Exactly solvable pieces for the spin-3/2 Heisenberg model on the bilayer triangular lattice, J = (1, 1/2)

Spins 3/2 sit on the infinite bilayer triangular lattice. Its 2D cell has two sites (A1, A2), and A1(1,0) is A1 shifted by (1,0) cells. Each cell's seven bonds form two symmetry classes:
class 1, J₁ = 1: A1–A1(1,0), A1–A1(0,1), A1–A1(1,−1), A2–A2(1,0), A2–A2(0,1), A2–A2(1,−1) (in a layer, making separate nets)
class 2, J₂ = 1/2: A1–A2 (rungs, making dimers)
H = Σ J Sᵢ·Sⱼ counts each bond once, with ħ = 1. Bound the ground-state energy per site, e.

Decimal bounds are rounded outwards (lower ones down, upper ones up). Gaps and percentages come from the printed numbers.

Let cₖ be the mean of ⟨S·S⟩ over class k. The classes have 3 and 1/2 bonds per site, so e = 3c₁ + (1/4)c₂. An operator inequality on a small piece, averaged over its symmetry copies, constrains c₁ and c₂ in any state. Minimizing e under such constraints gives a lower bound. A piece's sites are numbered as listed, and a sum of spins shares its letter with its quantum number.

Single bonds allow −15/4 ≤ c₁, c₂ ≤ 9/4, so e ≥ −195/16, with the optimum c = (−15/4, −15/4).

Stars.
(a) On the six-arm star {A1, A1(1,0), A1(−1,0), A1(0,1), A1(0,−1), A1(1,−1), A1(−1,1)}, K = S₂+…+S₇ and T = S₁+K give S₁·K = (1/2)T(T+1) − (1/2)K(K+1) − 15/8, with minimum −15 at (K, T) = (9, 15/2) (next −27/2 at (8, 13/2), then −12 at (7, 11/2)). Its six bonds of class 1 give 6c₁ ≥ −15, which the last optimum's −45/2 violates.
(b) On the seven-arm star {A1, A2, A1(1,0), A1(−1,0), A1(0,1), A1(0,−1), A1(1,−1), A1(−1,1)}, K = S₂+…+S₈ and T = S₁+K give S₁·K = (1/2)T(T+1) − (1/2)K(K+1) − 15/8, with minimum −69/4 at (K, T) = (21/2, 9) (next −63/4 at (19/2, 8), then −57/4 at (17/2, 7)). Its bonds 1–3, 1–4, 1–5, 1–6, 1–7, 1–8 (class 1) and 1–2 (class 2) give 6c₁ + c₂ ≥ −69/4, which the last optimum's −105/4 violates.
By (a) and (b), e = (1/4)(6c₁) + (1/4)(6c₁ + c₂) ≥ −15/4 − 69/16 = −129/16, now at c = (−5/2, −9/4).

Simplices.
(c) On the triangle {A1, A1(1,0), A1(0,1)}, T = S₁+S₂+S₃ gives S₁·S₂ + S₁·S₃ + S₂·S₃ = (1/2)T(T+1) − 45/8, with minimum −21/4 at T = 1/2 (next −15/4 at 3/2, then −5/4 at 5/2). Its three bonds of class 1 give 3c₁ ≥ −21/4, which the last optimum's −15/2 violates.
By c₂ ≥ −15/4 and (c), e = (1/4)c₂ + (3c₁) ≥ −15/16 − 21/4 = −99/16, now at c = (−7/4, −15/4).

Complete multipartite pieces gain nothing, as c = (−7/4, −15/4) still satisfies both inequalities kept for these pieces: 4c₁ ≥ −12, from equal weights on the square {A1, A1(1,0), A1(0,1), A1(1,−1)} (opposite corners first); and 2c₁ + 2c₂ ≥ −12, from equal weights on the square {A1, A2(1,0), A2, A1(1,0)} (opposite corners first).

Pieces with weighted inner bonds.
(d) On the three-triangle windmill {A1, A1(1,0), A1(0,1), A1(−1,0), A1(−1,1), A1(0,−1), A1(1,−1)}, K = S₂+S₃, L = S₄+S₅, M = S₆+S₇, N = K+L+M and T = S₁+N give 4S₁·N + 3S₆·S₇ + 3S₄·S₅ + 3S₂·S₃ = 2T(T+1) − 2N(N+1) + (3/2)M(M+1) + (3/2)L(L+1) + (3/2)K(K+1) − 165/4, with minimum −195/4 at (K, L, M, N, T) = (1, 1, 1, 3, 3/2), (1, 1, 2, 4, 5/2), (1, 2, 2, 5, 7/2) and (2, 2, 2, 6, 9/2) (next −183/4), up to swapping like groups of sites. Its nine bonds of class 1, counted with their weights, give 33c₁ ≥ −195/4, which the last optimum's −231/4 violates.
(e) On the 8-site piece {A1, A2, A1(1,0), A1(0,1), A1(−1,0), A1(−1,1), A1(0,−1), A1(1,−1)}, K = S₃+S₄, L = S₅+S₆, M = S₇+S₈, N = S₂+K+L+M and T = S₁+N give 4S₁·N + 3S₇·S₈ + 3S₅·S₆ + 3S₃·S₄ = 2T(T+1) − 2N(N+1) + (3/2)M(M+1) + (3/2)L(L+1) + (3/2)K(K+1) − 165/4, with minimum −231/4 at (K, L, M, N, T) = (1, 1, 1, 9/2, 3), (1, 1, 2, 11/2, 4), (1, 2, 2, 13/2, 5) and (2, 2, 2, 15/2, 6) (next −219/4), up to swapping like groups of sites. Its bonds 1–3, 1–4, 1–5, 1–6, 1–7, 1–8, 3–4, 5–6, 7–8 (class 1) and 1–2 (class 2), counted with their weights, give 33c₁ + 4c₂ ≥ −231/4, which the last optimum's −291/4 violates.
By (d) and (e), e = (5/176)(33c₁) + (1/16)(33c₁ + 4c₂) ≥ −975/704 − 231/64 = −879/176, now at c = (−65/44, −9/4).

Trial states give upper bounds.
Point the spins in a plane, with A1 at 0°, A2 at 180°, and turn them by 120° and 240° per cell along the two axes. Then c₁ = (9/4)cos 120° and c₂ = (9/4)cos 180°, so e ≤ −63/16 = −3.9375.
Put A2 down and A1 up, reversing with each step along the second axis. Then 4 of 6 and 1 of 1 bonds are antiparallel, so c = (−3/4, −9/4) and e ≤ −45/16 = −2.8125.
On each antiparallel bond, with i up and j down, now apply exp(−2iθ SˣᵢSʸⱼ), and write s = sin θ, u = cos θ. These gates commute, and a partner of spin S shortens a site's mean spin by u^(2S). Summing 2S over a site's partners gives m = 15. With g = uᵐ⁻¹, a gated bond's ⟨S·S⟩ is multiplied by gᵢgⱼ + s(gᵢ + gⱼ), and any other's by u^(2S) for each partner that its ends don't share:
  c₁ = (3/4)u¹⁸ − (3/2)u²⁸ − 3su¹⁴
  c₂ = −(9/4)u²⁸ − (9/2)su¹⁴
At s = 0.09, c ≈ (−0.89657, −2.39044) and e ≤ −3.2873.

Each row keeps the pieces above it, except in the last column. Gaps run from the exact fractions above to the −63/16 of the coplanar state, relative to its magnitude.
pieces added | inequalities kept for these pieces (the strongest for each left side) | e ≥ | gap | e ≥ from these and single bonds
single bonds | 4 | −12.1875 | 210% | −12.1875
stars | 5 | −8.0625 | 105% | −8.0625
simplices | 1 | −6.1875 | 57% | −6.1875
complete multipartite pieces | 2 | −6.1875 | 57% | −9.7500
pieces with weighted inner bonds | 23 | −4.9944 | 27% | −4.9944
The last column also rests on:
  for complete multipartite pieces, e = (11/16)(4c₁) + (1/8)(2c₁ + 2c₂) ≥ −33/4 − 3/2 = −39/4
Of the inequalities kept in all rows together, 24 aren't printed above, as no bound in the table needs them.

So −4.9944 ≤ e ≤ −3.9375. The coplanar state, with c = (−9/8, −9/4), leaves slack 93/8 in (d) and 93/8 in (e). Multiplied by 5/176 and 1/16, that is 31% and 69% of the gap of 93/88. With e ≤ −63/16, single bonds and the lettered inequalities force −1.478 ≤ c₁ ≤ −1.000; c₂ ≤ 1.978.

Varying J₂ alone needs no new inequality. The bound is then a broken line:
J₂ | optimal c | e ≥
0 to 8/11 | (−65/44, −9/4) | −195/44 − (9/8)J₂
8/11 to 2 | (−57/44, −15/4) | −171/44 − (15/8)J₂